Torsional levels of 2-propanethiol

Let φ be the H–C–S–H dihedral angle of 2-propanethiol (SMILES CC(C)S). In cm⁻¹, on 2π-periodic functions,

H = −F d²/dφ² + V, F = 9.81, V = 274 + 56 cos φ + 44 cos 2φ + 272 cos 3φ + cos 4φ − 4 cos 5φ + 5 cos 6φ.

V was fitted to MP2/def2-TZVP energies along a relaxed scan (rms error 0.7 cm⁻¹), and F to the inverse reduced moment of inertia; the rounded numbers define H. Let E₀ < E₁ < … be the levels whose states are even in φ. Bound the ground level E₀ and the spacings above it, and find what they prove about the shape of 2-propanethiol. All claims are about this model, not about experiment.

Bounds, including derived ones, the tabulated min U and any figure marked "at least", are rounded outwards (lower ones down, upper ones up). Percentages come from the printed numbers.

Between 0° and 180°, V peaks at 0° (648.0) and 120° (502.5). The well at 63° has V = 6.49 and V″ = 2399.1, so its harmonic quantum is √(2·9.81·2399.1) = 216.96 and its harmonic ground level 114.97. The well at 180° has V = 0.00 and V″ = 2032.0, so its harmonic quantum is √(2·9.81·2032.0) = 199.67 and its harmonic ground level 99.84.

For any S(φ), Barta's inequality with exp S gives E₀ ≥ min U, where U = V − 9.81(S″ + S′²). A cosine series S makes U a polynomial in cos φ, whose minimum is checked by Sturm's theorem.

S = −0.78 cos φ − 0.02 cos 2φ − 0.95 cos 3φ gives a U with the minima 85.6 at 63° and 85.5 at 167°.

S = −1.66 cos φ + 0.052 cos 2φ − 1.075 cos 3φ − 0.135 cos 4φ gives a U with the minima 89.20 at 43°, 89.27 at 72° and 89.21 at 167°.

S = −1.621 cos φ + 0.4087 cos 2φ − 1.111 cos 3φ − 0.0852 cos 4φ + 0.0766 cos 5φ − 0.00988 cos 6φ gives a U with the minima 94.38 at 50°, 94.38 at 75°, 94.39 at 159° and 94.38 at 180°.

cosines in S | best min U found | distance to the upper bound 95.561559, relative to the zero-point energy 95.6 | time
1 | 3.4 | 96% | 70 ms
2 | 4.1 | 96% | 80 ms
3 | 85.5 | 11% | 100 ms
4 | 89.2 | 6.7% | 200 ms
6 | 94.3 | 1.3% | 300 ms
8 | 95.480 | 0.085% | 400 ms
12 | 95.5578 | 0.0039% | 1.3 s

Excited levels need another argument. Keep cos mφ for m ≤ M. Within the omitted waves H ≥ 9.81m², and only the first 6 of them couple back, so a finite matrix bounds every level from below. That floor passes E₁ only from m ≈ √(109.9/9.81) = 3.3. The upper ends are Ritz values, and the results after this table use M = 20. Rows that would repeat the one above are left out.

M | E₀ | E₁ | time
4 | [67, 109] | [89, 134] | 7 ms
8 | [95.51, 95.70] | [109.79, 110.21] | 10 ms
12 | [95.56153, 95.56168] | [109.90895, 109.90913] | 10 ms
16 | [95.561558, 95.561559] | [109.908982, 109.908983] | 10 ms

In this table Barta's bound with 4 cosines is passed at M = 8. The lowest harmonic level, 99.84, is too high by at least 4.2.

With E₁ in [109.908982, 109.908983], the spacing E₁ − E₀ is 14.347 to 14.348. The same truncation works in the other sector, where the bounds are subtracted before rounding. Among sin mφ, the lowest level is 14.360 to 14.361 above E₀. E₀ is about 406.9 below the lowest peak, at 120°.

Which levels belong to the well at 63°? A Ritz vector's residual, over the certified distance to the neighbouring levels, bounds the error in any probability (Davis–Kahan), here by 5×10⁻⁶. The weights from 0° to 120°, with its symmetric images, are:

level | energy | weight
E₀ | [95.561558, 95.561559] | ≤ 0.001
E₁ | [109.908982, 109.908983] | ≥ 0.999

So E₁ is the first of these levels to lie mostly in that range, and it is below the well's rim, 502.5. That conformer of 2-propanethiol is 14.347 to 14.348 cm⁻¹ above the ground level. Against the well at 180°, the minima alone would say 6.49, and the harmonic levels 15.13.

Gaps and ratios use the printed bounds unless stated. Intermediate decimals and uncertified values are each rounded from full precision, but the harmonic levels and the differences between wells use the printed ones.